Ground-space overlaps and the gap of a 5-state chain with a matrix-product ground state

On an infinite chain with the states |0⟩, |1⟩, |2⟩, |3⟩, |4⟩, Ω has amplitudes ⋯A(s₁)A(s₂)⋯, where
A(0) = [[1,0,1], [0,0,0], [−1,0,1]]
A(1) = [[0,1,0], [1,0,−1], [0,0,0]]
A(2) = [[0,0,0], [1,0,−1], [0,1,0]]
A(3) = [[1,0,1], [0,−1,0], [1,0,1]]
A(4) = [[0,0,1], [0,0,0], [0,0,−1]]
In H = Σhᵢ, each h projects 2 adjacent sites on the kernel of their density matrix in Ω. Bound the bulk gap Δ.

All bounds are rounded outwards (lower ones down, upper ones up). Percentages come from the printed bounds.

The entries of A(s₁)A(s₂) give the 2-site states that occur in Ω:
(1,1): 2|03⟩ + |11⟩ + |12⟩ + 2|33⟩ − |40⟩ + |43⟩
(1,2): |01⟩ + |02⟩ − |13⟩ + |31⟩ + |32⟩ + |42⟩
(1,3): 2|00⟩ + 2|03⟩ − |11⟩ − |12⟩ + 2|30⟩ + 2|33⟩ + |40⟩ + |43⟩ − |44⟩
(2,1): 2|10⟩ + 2|20⟩ − |31⟩ − |32⟩
(2,2): |11⟩ − |12⟩ + |21⟩ − |22⟩ + |33⟩
(2,3): 2|14⟩ + 2|24⟩ + |31⟩ + |32⟩
(3,1): −2|00⟩ + |21⟩ + |22⟩ + 2|33⟩ + |40⟩ − |43⟩
(3,2): −|01⟩ + |02⟩ − |23⟩ + |31⟩ + |32⟩ − |42⟩
(3,3): −2|04⟩ − |21⟩ − |22⟩ + 2|30⟩ + 2|33⟩ − |40⟩ − |43⟩ + |44⟩
They span 9 of 25 dimensions. Products of length 2 span all 3×3 matrices and 3 sites have exactly 9 zero-energy states. So on any longer stretch those differ only by their end indices, and Ω is the infinite chain's only one.

Lower bounds. Let εₘ be the least nonzero level of m consecutive terms with open ends. Terms more than 1 apart commute, so their products are ≥ 0, and ‖h‖ ≤ 1. Squaring the block and adding its translates, as Knabe did, then gives Δ ≥ (mεₘ − 1)/(m − 1), which no length below makes positive. A semidefinite program also looks for a γ for which H² − γH splits into positive m-term pieces and positive distant products, so Δ ≥ γ.
m | largest matrix | εₘ ≥ | unknowns in the program | γ | seconds
2 | 63 | 0.0721 | 58 | fails (≈ −0.45) | 0.1
3 | 313 | 0.0696 | – | not run | 0.1

The transfer map E(X) = ΣA(s)XA(s)ᵀ is [[2,2,1,2,3], [0,2,0,0,1], [2,−2,1,−2,2], [0,0,0,2,1], [2,0,1,0,3]] on X₁₁,X₁₃,X₂₂,X₃₁,X₃₃ and [[−1,1,−1,−1], [1,−1,−1,−1], [1,−1,−1,−1], [−1,1,−1,−1]] on X₁₂,X₂₁,X₂₃,X₃₂. From (x + 2)²x³(x − 1)²(x − 2)(x − 6) = 0 its top eigenvalue is λ = 6, with left eigenvector L = [[4,0,1], [0,2,0], [1,0,6]] and right R = [[14,0,3], [0,8,0], [3,0,12]]. The next in modulus is 2, so the correlation length is 0.910.

Inner products of n-site ground states are entries of Eⁿ, here block by block:
E²: [[12,6,6,6,21], [2,4,1,0,5], [10,−2,5,−2,10], [2,0,1,4,5], [12,2,6,2,17]]; [[2,−2,2,2], [−2,2,2,2], [−2,2,2,2], [2,−2,2,2]]
E³: [[78,24,39,24,123], [16,10,8,2,27], [50,6,25,6,66], [16,2,8,10,27], [70,16,35,16,103]]; [[−4,4,−4,−4], [4,−4,−4,−4], [4,−4,−4,−4], [−4,4,−4,−4]]
They fix δ = ‖G_XY G_YZ − G_XYZ‖, where G projects on the zero-energy states of adjacent stretches X, Y, Z. Following Fannes, Nachtergaele and Werner, cover the chain by blocks XY of m terms, s = |X| = |Z| sites apart. Each is at least εₘ(1 − G), and those projectors add up to an operator with gap at least 1 − 2δ. Averaging over the s placements gives Δ ≥ (s/m)εₘ(1 − 2δ):
2+1+2 sites: δ ≤ 0.795, no bound
2+2+2 sites: δ ≤ 0.28, Δ ≥ (2/3)·0.0696·0.44 ≥ 0.0204
Nachtergaele's martingale method instead sorts an excitation by the leftmost site Z at which it leaves the ground space. If YZ has n sites and m terms, X is infinite and δ√n < 1, then Δ ≥ εₘ(1 − δ√n)²/m:
∞+2+1 sites: δ ≤ 0.29, δ√3 ≤ 0.503, Δ ≥ 0.0721·0.497²/2 ≥ 0.00890
∞+3+1 sites: δ ≤ 0.0988, δ√4 ≤ 0.198, Δ ≥ 0.0696·0.802²/3 ≥ 0.0149

One site has density matrix [[122,0,0,73,0], [0,36,24,0,0], [0,24,44,0,0], [73,0,0,200,−15], [0,0,0,−15,48]]/450. A single mode Σₓe^(ikx)(Oₓ − ⟨O⟩)Ω is orthogonal to Ω, so Δ is at most its energy f/S, where f and S are the Fourier sums over all x of ⟨O₀†HOₓ⟩ and of the connected Cₓ = ⟨O₀†Oₓ⟩. Cₓ and S come from unrounded values. The 9 best distinct bounds from the |s⟩⟨t|, with k the best multiple of π/2 or π/3 for each O:
O | ⟨O⟩ | C₀, C₁, C₂ | f | k | S | Δ ≤
|0⟩⟨1| | 0 | 2/25, 0, 11/2025 | 0.08632 + 0.004948 cos k | π | 13/135 | 0.846
|0⟩⟨2| | 0 | 22/225, 0, 11/8100 | 0.0993 + 0.00319 cos k | π | 11/108 | 0.944
|0⟩⟨3| | 73/450 | 0.418, 0.0292, 0.0112 | 0.4033 − 0.05321 cos k | 0 | 0.5125 | 0.684
|0⟩⟨4| | 0 | 8/75, 1/60, 11/5400 | 0.1024 − 0.0003934 cos k | 0 | 11/75 | 0.696
|3⟩⟨0| | 73/450 | 0.245, 0.0292, 0.0112 | 0.2656 − 0.008553 cos k | 0 | 0.3392 | 0.758
|3⟩⟨1| | 0 | 2/25, −1/135, 1/405 | 0.09790 + 0.01061 cos k | π | 23/225 | 0.854
|3⟩⟨2| | 0 | 22/225, −7/675, 7/2025 | 0.1051 + 0.01649 cos k | π | 29/225 | 0.688
|3⟩⟨3| | 4/9 | 20/81, 182/2025, 31/675 | 0.188 + 0.0183 cos k | 0 | 124/225 | 0.375
|4⟩⟨4| | 8/75 | 536/5625, 4/625, 58/16875 | 0.1115 − 0.001016 cos k | 0 | 0.1175 | 0.941
Optimizing a plane wave of one tensor that replaces the A's on 1, 2, 3 sites (36, 180, 900 parameters, 5 s) gives Δ ≤ 0.0910, 0.0785, 0.0776 at k = π.

So 0.0204 ≤ Δ ≤ 0.0776, a width of 74% of the upper bound. Overlapping blocks reach 26% of the upper bound, and the martingale method 19%.